Two strictly correlated electrons in a power-law cloud with a dome-shaped core

In continuous three-dimensional space, two electrons have a density ρ that is the sum of a part ∝ (1 − r²/4)^(3/2) for r < 2, holding 1.5, and a part ∝ (1 + r²/36)⁻⁴, holding 0.5. Pairs at distance d repel with w = 1/d. V is the least mean repulsion of any plan, a joint distribution of the two positions with density ρ.

Bounds on the repulsion are rounded outwards (lower ones down, upper ones up). Gaps come from the printed numbers.

The distance is at most r₁ + r₂, with equality on opposite sides of the centre. Its mean is therefore at most ∫rρ ≈ 1.5·1.164 + 0.5·5.093 ≈ 4.293, and as w is falling and convex, V ≥ w(∫rρ) ≥ 0.232. Placing the second electron at −r₁ gives V ≤ ∫ρ/(4r) ≤ 0.418. Convexity also makes it best to match small radii with large ones, since swapping partners brings two distances closer together whenever one pair has both larger radii. With N(r) the mean number within r, the optimal plan has N(r₁) = t and N(r₂) = 2 − t, for t uniform in (0, 1). The two radii meet at r = 1.35.

To bound its energy, cut t into K equal slices. Since w is convex, a pair's mean repulsion in a slice is at least w at its mean distance (Jensen), and at most the chord of w there, drawn across all distances that the positions' ranges allow (w at the least, if they are unbounded). For K = 5, with the chords from unrounded radii:
t | inner radius | outer radius | mean distance | repulsion ≥ | ≤
0 to 0.2 | 0 to 0.703 | 5.09 to ∞ | 0.520 + 7.92 | 0.118 | 0.197
0.2 to 0.4 | 0.703 to 0.911 | 2.70 to 5.09 | 0.8132 + 3.857 | 0.214 | 0.232
0.4 to 0.6 | 0.911 to 1.07 | 1.68 to 2.70 | 0.9930 + 1.933 | 0.341 | 0.352
0.6 to 0.8 | 1.07 to 1.21 | 1.50 to 1.68 | 1.143 + 1.582 | 0.366 | 0.369
0.8 to 1 | 1.21 to 1.35 | 1.35 to 1.50 | 1.283 + 1.424 | 0.369 | 0.371

Averaging over the slices, with the last upper bound standing for V in gap/V:
K | V ≥ | V ≤ | gap/V | time
1 | 0.232 | 0.740 | 178% | <0.01 s
2 | 0.268 | 0.464 | 69% | <0.01 s
5 | 0.2816 | 0.3042 | 7.9% | 0.01 s
20 | 0.28492 | 0.28718 | 0.79% | 0.05 s
100 | 0.285274 | 0.285486 | 0.074% | 0.2 s
500 | 0.2853068 | 0.2853316 | 0.0087% | 0.9 s

The dual certificate is the Kantorovich potential u, with u′(r) = w′(r + f), where f is the partner's radius, and u(∞) = 0. Then u(r₁) + u(r₂) − w(d) is greatest on the plan, where it equals 0.518, so V = ∫ρu − 0.518. Uncertified values:
r | N(r) | f | w(r + f) | u(r) | u(f)
0.25 | 0.010 | 13.7 | 0.072 | 0.517 | 0.072
0.43 | 0.049 | 8.89 | 0.107 | 0.516 | 0.109
0.63 | 0.147 | 5.94 | 0.152 | 0.513 | 0.158
0.82 | 0.304 | 3.797 | 0.217 | 0.506 | 0.228
0.95 | 0.446 | 2.08 | 0.330 | 0.497 | 0.351
1.1 | 0.639 | 1.6357 | 0.366 | 0.478 | 0.405
1.2 | 0.780 | 1.51 | 0.369 | 0.465 | 0.422
1.3 | 0.925 | 1.405 | 0.370 | 0.451 | 0.437
1.4 | 1.068 | 1.30 | 0.370 | 0.437 | 0.450
1.6 | 1.323 | 1.127 | 0.367 | 0.410 | 0.474
2.7 | 1.600 | 0.910 | 0.277 | 0.294 | 0.501
5.9 | 1.851 | 0.633 | 0.153 | 0.159 | 0.513